A nuclear rotor with two frozen quasiparticles at spin 21: bounds from sums of squares

A rigid core with rotational constants a_k = 4, 12, 3 carries a fixed angular momentum j = (11/2, 0, 9/2). Its energy is Σ a_k (S_k − j_k)², less the constant 181.75. On the 43 states of S = 21, with [S_x, S_y] = iS_z,
H = 4 S_x² + 12 S_y² + 3 S_z² − 44 S_x − 27 S_z.
Bound the lowest eigenvalue E.

Bounds are rounded outwards (lower ones down, upper ones up). Gaps and percentages come from the printed numbers, unless stated otherwise.

A coherent state along the unit vector n has ⟨S_x²⟩ = 430.5 n_x² + 10.5, so ⟨H⟩ = 1722 n_x² + 5166 n_y² + 1291.5 n_z² − 924 n_x − 567 n_z + 199.5. At n = (0.59, 0, √0.6519), E ≤ 637.9. At the unrounded minimum the curvatures of ⟨H⟩/S are 60.15 and 402.5, so harmonic fluctuations would lower its 637.90 by (√402.5 − √60.15)²/4, to 600.04 (uncertified). With m the projection on the unrounded best n, the states m = 20 and 19 lie 231 and 454 above m = 21, and |⟨21|H|19⟩| ≈ 122. Mixing m ≥ 19 gives E ≤ 606.94, m ≥ 17 gives E ≤ 600.45, m ≥ 13 gives E ≤ 598.53 and m ≥ 5 gives E ≤ 598.41.

Berezin–Lieb. H is an integral over coherent-state projectors, which resolve the identity, of a function found by S_x → 22 n_x and S_x² → 22·22.5 n_x² − 11. So E is at least that function's minimum on the sphere. The function is 1980 n_x² + 5940 n_y² + 1485 n_z² − 968 n_x − 594 n_z − 209. Adding −1123.65 (n² − 1) and completing squares, E ≥ −209 + 1123.65 − 484²/856.35 − 297²/361.35 ≥ 396.9.

Real squares. Adding −2.23 times the Casimir S_x² + S_y² + S_z² = 462 gives H − 1030.26 = 1.77 S_x² + 9.77 S_y² + 0.77 S_z² − 44 S_x − 27 S_z. Completing each square, E ≥ 1030.26 − 22²/1.77 − 13.5²/0.77 ≥ 520.1. Equality would need the sharp values S_x ≈ 12.4, S_y = 0 and S_z ≈ 17.5, against ΔS_x ΔS_y ≥ |⟨S_z⟩|/2 ≈ 8.75.

Complex squares are positive too, and bring in the commutators:
A = 1.71 S_x + 3.67 iS_y − 21.43, A†A = 2.9241 S_x² + 13.4689 S_y² − 73.2906 S_x − 6.2757 S_z + 459.2449,
B = 0.71 S_z − 1.14 iS_y − 11.665, B†B = 1.2996 S_y² + 0.5041 S_z² − 0.8094 S_x − 16.5643 S_z + 136.072225.
With −2.29 times the Casimir,
H − 1057.98 = 1.71 S_x² + 9.71 S_y² + 0.71 S_z² − 44 S_x − 27 S_z = A†A/1.71 + B†B/0.71 + r S_y² − 21.43²/1.71 − 11.665²/0.71,
where r = 9.71 − 3.67²/1.71 − 1.14²/0.71 ≈ 0.0030 > 0. So E ≥ 1057.98 − 21.43²/1.71 − 11.665²/0.71 ≥ 597.76.

Diagonalization gives E ≤ 598.4025, which is about 39.5 below the best coherent state's 637.90. Gaps are shares of that 39.5. The ground state's unrounded moments give ⟨A†A/1.71⟩ ≈ 0.16, ⟨B†B/0.71⟩ ≈ 0.47 and ⟨r S_y²⟩ ≈ 0.012. The harmonic estimate is too high by 4.1%. The best sums of squares of polynomials of degree d in the spin give these bounds, beside the (uncertified) moments of their dual solutions. Each row has its own certificate, which isn't printed, so d = 1 can beat the rounded squares above.
d | operators | E ≥ | gap | ⟨S_x²⟩ | ⟨S_y²⟩ | ⟨S_z²⟩ | ⟨S_x⟩ | ⟨S_z⟩ | time
1 | 4 | 597.7835 | 1.6% | 175.25 | 3.85 | 282.90 | 12.55 | 16.51 | 20 ms
2 | 9 | 598.4021 | 0.0010% | 174.56 | 3.94 | 283.50 | 12.54 | 16.52 | 60 ms
exact | – | 598.4024 | – | 174.56 | 3.94 | 283.50 | 12.54 | 16.52 | –

For other spins, with the linear terms multiplied by S/21, the energy, that scale and each method's gap are below. The row S = 21 uses the figures above, and the others unrounded ones.
S | E ≤ | scale | Berezin–Lieb | real squares | d = 1 | d = 2
5 | 56.2 | 9.83 | 521% | 183% | 7.6% | 0.063%
21/2 | 180.6 | 20.0 | 514% | 193% | 3.2% | ≤0.01%
21 | 598.5 | 39.5 | 510% | 198% | 1.6% | 0.0010%
42 | 2144.5 | 78.4 | 508% | 202% | 0.78% | ≤0.01%
84 | 8077.9 | 156 | 508% | 203% | 0.39% | ≤0.01%